Magnetization curves of an Ising model on the Shastry–Sutherland lattice, with J₁, J₂, J₅ and J₆

The infinite Shastry–Sutherland lattice has sites (1,−2), (−2,−1), (2,1), (−1,2), repeated with periods (6,0) and (0,6), with metric R² = x² + y². Each site has a spin σ = ±1, and H = Σ J σᵢσⱼ, counting each pair once, with couplings labelled by symmetry class.

class | R² | example | pairs per site
1 | 8 | (4,−1) to (2,1) | 1/2
2 | 10 | (2,1) to (−1,2) | 2
5 | 34 | (1,−2) to (−4,1) | 2
6 | 36 | (−4,1) to (2,1) | 2

Bound the least energy per site E₀ at each magnetization M from 0 to 1, for (J₁, J₂, J₅, J₆) = (8, 6, 1, 1), (5, 2, 1, 2), (20, 9, 9, −6), (20, −2, 1, 4) and (8, 8, −8, 7).

With spatial averages M = ⟨σ⟩ and C = ⟨σᵢσⱼ⟩, the energy per site is E = (1/2)J₁C₁ + 2J₂C₂ + 2J₅C₅ + 2J₆C₆. An inequality that holds in every state of a small cluster can be averaged over all the cluster's symmetry images. That makes it a linear constraint on these moments in any configuration, periodic or not. Below, a, b, c, … are the values on a cluster's sites, in order, and brackets give the classes of their pairs. Coexisting domains of two structures attain the chord between their points (M, E). Kanamori's method proves a chord to be E₀ by writing E minus the chord as a sum of nonnegative terms.

For (8, 6, 1, 1), E = 4C₁ + 12C₂ + 2C₅ + 2C₆. A search of periodic cells suggests these structures, with moments (M, C₁, C₂, C₅, C₆):
I: σ = −1 only where x ≡ 0 mod 2 (4-site cell); (0, 1, −1, −1, 1); E = −8
II: σ = −1 only where y ≡ 1, 5 mod 9 (12-site cell); (1/3, −1/3, −1/3, 1/3, 1/3); E = −4
III: σ = −1 only where x − y ≡ 1, 11 mod 12 (8-site cell); (1/2, 0, 0, 0, 0); E = 0
IV: σ = +1 everywhere; (1, 1, 1, 1, 1); E = 20

On the pair a (2,1), b (−1,2) [in class 2], L₁ = ⟨(1−a)(1−b)⟩ = 1 − 2M + C₂ ≥ 0.
On the triangle a (2,1), b (−1,2), c (1,4) [bc in class 1; ab, ac in 2], ⟨(a+b+c)²⟩ = 3 + 2C₁ + 4C₂ ≥ 1, as the sum is odd, so L₂ = 1 + C₁ + 2C₂ ≥ 0.
On a (−4,1), b (2,1), c (−1,2), d (1,4) [cd in 1; ac, bc, bd in 2; ad in 5; ab in 6], ⟨(a+b+c+d−1)²⟩ = 5 − 8M + 2C₁ + 6C₂ + 2C₅ + 2C₆ ≥ 1, so L₃ = 2 − 4M + C₁ + 3C₂ + C₅ + C₆ ≥ 0.
Chord I–II is exact, as E − (12M − 8) = 2L₁ + 2L₂ + 2L₃ ≥ 0.
On (4,−1), (2,1) [in class 1], L₄ = ⟨(1−a)(1−b)⟩ = 1 − 2M + C₁ ≥ 0.
Chord II–III is exact, as E − (24M − 12) = 6L₁ + 2L₃ + 2L₄ ≥ 0.
On (−4,1), (2,1) [in class 6], L₅ = ⟨(1−a)(1−b)⟩ = 1 − 2M + C₆ ≥ 0.
On (1,−2), (−4,1) [in class 5], L₆ = ⟨(1−a)(1−b)⟩ = 1 − 2M + C₅ ≥ 0.
Chord III–IV is exact, as E − (40M − 20) = 12L₁ + 4L₄ + 2L₅ + 2L₆ ≥ 0.

So in a field, with energy E − hM, M = 0 for 0 < h < 12, M = 1/3 for 12 < h < 24, M = 1/2 for 24 < h < 40 and M = 1 for h > 40. A linear program at fixed M also bounds E₀, starting from the range that the one-site moment leaves each term alone (Fréchet's inequalities). The table gives its bound at the M of I, II and III as larger clusters are admitted, and the worst gap there, relative to the 8 by which I beats a random arrangement with the same M, which has E = 0.

M | 0 | 1/3 | 1/2 | gap
each term alone (Fréchet) | −20 | −20/3 | 0 | 150%
plus L on ≤ 3 sites | −12 | −20/3 | 0 | 50%
plus L on ≤ 4 sites | −8 | −4 | 0 | 0

For (5, 2, 1, 2), E = (5/2)C₁ + 4C₂ + 2C₅ + 4C₆. The candidates are:
V: σ = −1 only where 3x − y ≡ 1, 11 mod 12 (8-site cell); (0, −1, 0, 0, −1); E = −13/2
III: M = 1/2, E = 0
IV: M = 1, E = 25/2

On a (1,−2), b (−4,1), c (2,1), d (1,4) [ac, cd in 2; ab, bd in 5; ad, bc in 6], ⟨(a+b+c+d−1)²⟩ = 5 − 8M + 4C₂ + 4C₅ + 4C₆ ≥ 1, so L₇ = 1 − 2M + C₂ + C₅ + C₆ ≥ 0.
Chord V–III is exact, as E − (13M − 13/2) = L₃ + (3/2)L₄ + 2L₅ + L₇ ≥ 0.
Chord III–IV is exact, as E − (25M − 25/2) = 4L₁ + (5/2)L₄ + 4L₅ + 2L₆ ≥ 0.
So M = 0 for 0 < h < 13, M = 1/2 for 13 < h < 25 and M = 1 for h > 25. At M = 0 the linear program's bound, with Fréchet's inequalities always kept, drops from −13/2 to −43/6 without L₇. No other single L matters there.

For (20, 9, 9, −6), E = 10C₁ + 18C₂ + 18C₅ − 12C₆. The candidates are:
I: M = 0, E = −38
VI: σ = −1 only where x + y ≡ 1 mod 3 (4-site cell); (1/2, 0, 0, 0, 1); E = −12
IV: M = 1, E = 34

On a (4,−1), b (2,1), c (−1,2), d (1,4) [ab, cd in 1; bc, bd in 2; ac, ad in 5], ⟨(a+b+c+d−1)²⟩ = 5 − 8M + 4C₁ + 4C₂ + 4C₅ ≥ 1, so L₈ = 1 − 2M + C₁ + C₂ + C₅ ≥ 0.
Chord I–VI is exact, as E − (52M − 38) = 8L₁ + 8L₆ + 10L₈ + 12(1 − C₆) ≥ 0.
Chord VI–IV is exact, as E − (92M − 58) = 18L₁ + 10L₄ + 18L₆ + 12(1 − C₆) ≥ 0.
So M = 0 for 0 < h < 52, M = 1/2 for 52 < h < 92 and M = 1 for h > 92. At M = 0 the linear program's bound drops from −38 to −40 without L₈. No other single L matters there.

For (20, −2, 1, 4), E = 10C₁ − 4C₂ + 2C₅ + 8C₆. The candidates are:
V: M = 0, E = −18
VII: σ = −1 only at (2,1), (5,2), (1,4), (4,5), with periods (12,0), (0,12) (16-site cell); (1/2, 0, 1/2, 0, 0); E = −2
IV: M = 1, E = 16

On (1,−2), (2,1), (1,4) [ab, bc in 2; ac in 6], (a−b+c)² ≥ 1 gives L₉ = 1 − 2C₂ + C₆ ≥ 0.
On a (2,−5), b (−1,−4), c (5,−4), d (1,−2), e (7,−2), f (−2,−1), g (4,−1), k (2,1), l (8,1), m (−1,2), o (5,2), p (1,4), r (7,4), s (4,5), add these lines, whose means follow the arrows:
  −(a + f + l + s) − 2(b + d + g + k + o + r) − 3(c + e + m + p) → −28M
  2(bd + ce + mp + or) → 8C₁
  −(ab + ad + bf + cg + df + eg + km + kp + lo + lr + os + rs) → −12C₂
  ae + ck + cl + ek + fp + gm + gp + ms → 8C₅
  ak + bc + bm + co + de + dp + er + fg + gs + kl + mo + pr → 12C₆
  af + ls − 2do → 0, in a further class 4, with R² = 32
Over 2¹⁴ states the least sum is −20, so L₁₀ = 5 − 7M + 2C₁ − 3C₂ + 2C₅ + 3C₆ ≥ 0.
Chord V–VII is exact, as E − (32M − 18) = 8L₄ + (9/2)L₅ + (1/2)L₉ + L₁₀ ≥ 0.
Chord VII–IV is exact, as E − (36M − 20) = 10L₄ + 6L₅ + 2L₆ + 2L₉ ≥ 0.
So M = 0 for 0 < h < 32, M = 1/2 for 32 < h < 36 and M = 1 for h > 36. At M = 0 the linear program's bound drops from −18 to −56/3 without L₉. No other single L matters there.

For (8, 8, −8, 7), E = 4C₁ + 16C₂ − 16C₅ + 14C₆. The candidates are:
V: M = 0, E = −18
VIII: σ = −1 only where x − y ≡ 0, 1, 8 mod 9 (12-site cell); (1/3, 1/3, −1/3, 1/3, −1/3); E = −14
IX: σ = −1 only at (−1,−4), (7,−2), (2,1), (4,5), with periods (12,0), (0,12) (16-site cell); (1/2, 0, 0, 1/2, 0); E = −8
IV: M = 1, E = 18

On (1,−2), (−4,1), (1,4) [ab, bc in 5; ac in 6], (a−b+c)² ≥ 1 gives L₁₁ = 1 − 2C₅ + C₆ ≥ 0.
On the sites of L₉, (a+b+c)² ≥ 1 gives L₁₂ = 1 + 2C₂ + C₆ ≥ 0.
On a (1,−2), b (4,−1), c (2,1), d (−1,2), e (5,2), f (1,4), add:
  −(a + b + c + d + e + f) → −6M
  bc + df → 2C₁
  ab + ac + be + cd + ce + cf → 6C₂
  af + de → 2C₆
Over 2⁶ states the least sum is −4, so L₁₃ = 2 − 3M + C₁ + 3C₂ + C₆ ≥ 0.
Chord V–VIII is exact, as E − (12M − 18) = 8L₁₁ + 2L₁₂ + 4L₁₃ ≥ 0.
On a cluster of 12 sites, optimized weights (not listed), checked on all 2¹² states, give L₁₄ = 41 − 56M + 8C₁ + 26C₂ − 26C₅ + 23C₆ ≥ 0.
Chord VIII–IX is exact, as E − (36M − 26) = 3L₁ + L₅ + (3/2)L₁₁ + (1/2)L₁₄ ≥ 0.
Chord IX–IV is exact, as E − (52M − 34) = 16L₁ + 4L₄ + 6L₅ + 8L₁₁ ≥ 0.
So M = 0 for 0 < h < 12, M = 1/3 for 12 < h < 36, M = 1/2 for 36 < h < 52 and M = 1 for h > 52. At M = 0 the linear program's bound drops from −18 to −26 without L₁₁ and −142/7 without L₁₂. No other single L matters there.

The searches whose results were kept took 2 s.